A local average in the hard-core lattice gas on a three-dimensional net with coordination 2 and 6

The infinite net has sites A, B and C in each cell (x,y,z). The bonds are A–A(0,0,1), A–B, A–B(−1,0,0), A–B(0,1,0), A–C(0,0,−1), B–B(0,0,1), B–C and their translates, where a bare letter means cell 0. Each site holds n = 0 or 1 particles. The Boltzmann weight has a factor (1 − nᵢnⱼ) for each bond and (2/3)^nᵢ for each site. Bound ⟨nᵢ⟩ on site B, averaged over the lattice's symmetries, in any periodic Gibbs state.

Bounds are rounded outwards (lower ones down, upper ones up), and the gaps between them come from the printed numbers.

Averaging over lattice symmetries keeps a state Gibbs. In a Gibbs state any finite set of free sites has Boltzmann probabilities given its boundary (the Dobrushin–Lanford–Ruelle equations), but the boundary's distribution is unknown. So any quantity's average lies between its least and greatest conditional mean, and terms that average to zero by symmetry may be added to it first. The tables give these conditional means, with one boundary state for each distinct row of means, and in each ⟨X⟩ is the wanted average. Boundary states that break an exclusion, or leave the free sites no allowed state, cannot occur and are left out.

Let site 0 = A be free, with the boundary 1 = A(0,0,1), 2 = A(0,0,−1), 3 = B, 4 = B(−1,0,0), 5 = B(0,1,0), 6 = C(0,0,−1). Take X = n₀ and Y = n₁. By symmetry ⟨X⟩ = ⟨Y⟩.
boundary | odds 0:1 | X | Y | X − (X − Y) | X − (2/7)(X − Y)
000000 | 3:2 | 2/5 | 0 | 0 | 2/7
000001 | 1:0 | 0 | 0 | 0 | 0
100000 | 1:0 | 0 | 1 | 1.000 | 2/7
X − (X − Y) is least at 000000 and 000001, so ⟨X⟩ ≥ 0. X − (2/7)(X − Y) is greatest at 000000 and 100000, so ⟨X⟩ ≤ 2/7.

Let sites 0 = C(0,0,−1) and 1 = A be free, with the boundary 2 = B(0,0,−1), 3 = A(0,0,1), 4 = A(0,0,−1), 5 = B, 6 = B(−1,0,0), 7 = B(0,1,0). Take X = n₁, Y = (n₂ + n₃ + n₄ + n₅ + n₆ + n₇)/6 and V = n₂. By symmetry ⟨X⟩ = ⟨Y⟩ and ⟨X⟩ = ⟨V⟩.
boundary | odds 00:01:10 | X | Y | V | X − (12/17)(X − Y) + (2/17)(X − V) | X − (5/17)(X − Y) + (4/27)(X − V)
000000 | 3:2:2 | 2/7 | 0 | 0 | 2/17 | 0.244
000001 | 3:0:2 | 0 | 1/6 | 0 | 2/17 | 0.049
000011 | 3:0:2 | 0 | 1/3 | 0 | 0.235 | 0.098
000111 | 3:0:2 | 0 | 1/2 | 0 | 0.353 | 0.147
001111 | 3:0:2 | 0 | 2/3 | 0 | 0.471 | 0.196
011111 | 3:0:2 | 0 | 5/6 | 0 | 0.588 | 25/102
100000 | 3:2:0 | 2/5 | 1/6 | 1 | 0.165 | 0.242
100001 | 1:0:0 | 0 | 1/3 | 1 | 2/17 | −0.050
100011 | 1:0:0 | 0 | 1/2 | 1 | 0.235 | −0.001
110011 | 1:0:0 | 0 | 2/3 | 1 | 0.353 | 0.048
X − (12/17)(X − Y) + (2/17)(X − V) is least at 000000, 000001 and 100001, so ⟨X⟩ ≥ 2/17. X − (5/17)(X − Y) + (4/27)(X − V) is greatest at 011111, so ⟨X⟩ ≤ 25/102.

Using every such identity gives a linear program for the boundary states' probabilities. Each row below adds one set of free sites, which replaces any that it contains. Gaps are relative to |⟨nᵢ⟩|, which is 0.152 at the Monte Carlo estimate.
region added | unknowns | ⟨nᵢ⟩ ≥ | ⟨nᵢ⟩ ≤ | gap | time
each single site | 51 | 0.089 | 0.286 | 130% | 0.01 s
C(0,0,−1), A | 30 | 0.117 | 0.213 | 63% | 0.01 s
A, B | 165 | 0.117 | 0.213 | 63% | 0.03 s
A, A(0,0,1) | 405 | 0.117 | 0.190 | 48% | 0.1 s
B(0,0,−1), C(0,0,−1), A | 463 | 0.120 | 0.190 | 46% | 0.1 s
A, C, A(0,0,1) | 367 | 0.120 | 0.183 | 41% | 0.1 s
C(0,0,−1), A, B, C | 283 | 0.120 | 0.183 | 41% | 0.08 s
C(0,0,−1), A, B, C, A(0,0,1) | 252 | 0.130 | 0.183 | 35% | 0.07 s
C(0,0,−1), A, C, A(0,0,1), B(0,0,1), C(0,0,1) | 567 | 0.130 | 0.183 | 35% | 0.7 s
C(0,0,−1), A, B, C, A(0,0,1), B(0,0,1), C(0,0,1) | 216 | 0.130 | 0.183 | 35% | 0.09 s

In row 9, the range is [0.000, 0.401] from one region and its own symmetries alone, [0.128, 0.193] with identities between single sites and [0.130, 0.183] with those between pairs. The largest shifts, in total variation, that each neighbour alone can cause in a site's distribution sum to as much as 6×2/5 = 2.40, so Dobrushin's criterion does not apply. With the weight (2/3)^(nᵢ) changed to w^(nᵢ), row 9 gives [0.106, 0.132] at w = 1/3, [0.120, 0.161] at w = 1/2, [0.136, 0.198] at w = 4/5 and [0.138, 0.206] at w = 7/8.